Exactly solvable pieces for the spin-1/2 Heisenberg model on a modulated face-centred cubic lattice, J = (1/2, −1)

Spins 1/2 sit on an infinite face-centred cubic lattice with a periodic pattern of couplings. Its 3D cell has four sites (A1 to A4), and A2(−1,0,−1) is A2 shifted by (−1,0,−1) cells. Each cell's 24 bonds form two symmetry classes:
class 1, J₁ = 1/2: A1–A2, A1–A2(−1,0,−1), A1–A3, A1–A3(0,1,−1), A1–A4, A1–A4(−1,1,0), A2–A3, A2–A3(1,1,0), A2–A4, A2–A4(0,1,1), A3–A4, A3–A4(−1,0,1) (making separate nets)
class 2, J₂ = −1: A1–A2(−1,0,0), A1–A2(0,0,−1), A1–A3(0,1,0), A1–A3(0,0,−1), A1–A4(−1,0,0), A1–A4(0,1,0), A2–A3(1,0,0), A2–A3(0,1,0), A2–A4(0,1,0), A2–A4(0,0,1), A3–A4(−1,0,0), A3–A4(0,0,1) (making a connected net)
H = Σ J Sᵢ·Sⱼ counts each bond once, with ħ = 1. Bound the ground-state energy per site, e.

Decimal bounds are rounded outwards (lower ones down, upper ones up). Gaps and percentages come from the printed numbers.

Let cₖ be the mean of ⟨S·S⟩ over class k. The classes have 3 and 3 bonds per site, so e = (3/2)c₁ − 3c₂. An operator inequality on a small piece, averaged over its symmetry copies, constrains c₁ and c₂ in any state. Minimizing e under such constraints gives a lower bound. A piece's sites are numbered as listed, and a sum of spins shares its letter with its quantum number.

Single bonds allow −3/4 ≤ c₁, c₂ ≤ 1/4, so e ≥ −15/8, with the optimum c = (−3/4, 1/4).

Stars.
(a) On the six-arm star {A1, A2, A3, A4, A2(−1,0,−1), A3(0,1,−1), A4(−1,1,0)}, K = S₂+…+S₇ and T = S₁+K give S₁·K = (1/2)T(T+1) − (1/2)K(K+1) − 3/8, with minimum −2 at (K, T) = (3, 5/2) (next −3/2 at (2, 3/2), then −1 at (1, 1/2)). Its six bonds of class 1 give 6c₁ ≥ −2, which the last optimum's −9/2 violates.
By c₂ ≤ 1/4 and (a), e = 3(−c₂) + (1/4)(6c₁) ≥ −3/4 − 1/2 = −5/4, now at c = (−1/3, 1/4).

Simplices.
(b) On the triangle {A1, A2, A4}, T = S₁+S₂+S₃ gives S₁·S₂ + S₁·S₃ + S₂·S₃ = (1/2)T(T+1) − 9/8, with minimum −3/4 at T = 1/2 (next 3/4 at 3/2). Its three bonds of class 1 give 3c₁ ≥ −3/4, which the last optimum's −1 violates.
By c₂ ≤ 1/4 and (b), e = 3(−c₂) + (1/2)(3c₁) ≥ −3/4 − 3/8 = −9/8, now at c = (−1/4, 1/4).

Complete multipartite pieces.
(c) On the square {A1, A2, A3, A4} (opposite corners first), K = S₁+S₂, L = S₃+S₄ and T = K+L give K·L = (1/2)T(T+1) − (1/2)L(L+1) − (1/2)K(K+1), with minimum −2 at (K, L, T) = (1, 1, 0) (next −1 at (1, 1, 1)). Its four bonds of class 1 give 4c₁ ≥ −2, which the last optimum's −1 satisfies.
They gain nothing, as c = (−1/4, 1/4) still satisfies all 5 inequalities kept for these pieces. The others aren't listed here.

Pieces with weighted inner bonds.
(d) On the triangle {A1, A2(−1,0,0), A3(0,1,0)}, K = S₂+S₃ and T = S₁+K give −2S₁·K + S₂·S₃ = −T(T+1) + (3/2)K(K+1), with minimum −3/4 at (K, T) = (0, 1/2) and (1, 3/2) (next 9/4 at (1, 1/2)). Its bonds 2–3 (class 1) and 1–2, 1–3 (class 2), counted with their weights, give c₁ − 4c₂ ≥ −3/4, which the last optimum's −5/4 violates.
(e) On the 7-site piece {A1, A2, A3, A4, A2(−1,0,−1), A3(0,1,−1), A4(−1,1,0)}, K = S₂+S₃+S₄, L = S₅+S₆+S₇, M = K+L and T = S₁+M give 3S₁·M + S₅·S₆ + S₅·S₇ + S₆·S₇ + S₂·S₃ + S₂·S₄ + S₃·S₄ = (3/2)T(T+1) − (3/2)M(M+1) + (1/2)L(L+1) + (1/2)K(K+1) − 27/8, with minimum −9/2 at (K, L, M, T) = (1/2, 1/2, 1, 1/2), (1/2, 3/2, 2, 3/2) and (3/2, 3/2, 3, 5/2) (next −3 at (1/2, 3/2, 1, 1/2) and (3/2, 3/2, 2, 3/2)), up to swapping like groups of sites. Its twelve bonds of class 1, counted with their weights, give 24c₁ ≥ −9/2, which the last optimum's −6 violates.
By (d) and (e), e = (3/4)(c₁ − 4c₂) + (1/32)(24c₁) ≥ −9/16 − 9/64 = −45/64, now at c = (−3/16, 9/64).

Trial states give upper bounds.
Put all spins up. Then 0 of 12 and 0 of 12 bonds are antiparallel, so c = (1/4, 1/4) and e ≤ −3/8 = −0.375.

Each row keeps the pieces above it, except in the last column. Gaps run from the exact fractions above to the −3/8 of the collinear state, relative to its magnitude.
pieces added | inequalities kept for these pieces (the strongest for each left side) | e ≥ | gap | e ≥ from these and single bonds
single bonds | 4 | −1.8750 | 400% | −1.8750
stars | 7 | −1.2500 | 233% | −1.2500
simplices | 2 | −1.1250 | 200% | −1.1250
complete multipartite pieces | 5 | −1.1250 | 200% | −1.5000
pieces with weighted inner bonds | 65 | −0.7032 | 88% | −0.7032
The last column also rests on:
  for complete multipartite pieces, e = 3(−c₂) + (3/8)(4c₁) ≥ −3/4 − 3/4 = −3/2
Of the inequalities kept in all rows together, 74 aren't printed above, as no bound in the table needs them.

So −0.7032 ≤ e ≤ −0.3750. The collinear state leaves slack 0 in (d) and 21/2 in (e). Multiplied by 3/4 and 1/32, that is 0% and 100% of the gap of 21/64. With e ≤ −3/8, the inequalities above force c₁ ≥ −0.188; c₂ ≥ 0.031.

Varying J₁ alone needs no new inequality. The bound is then a broken line:
J₁ | optimal c | e ≥
0 to 1/4 | (1/4, 1/4) | −3/4 + (3/4)J₁
1/4 to 2 | (−3/16, 9/64) | −27/64 − (9/16)J₁
From J₁ = 0 to 1/4 the bound equals the energy of the collinear state, which is therefore a ground state there.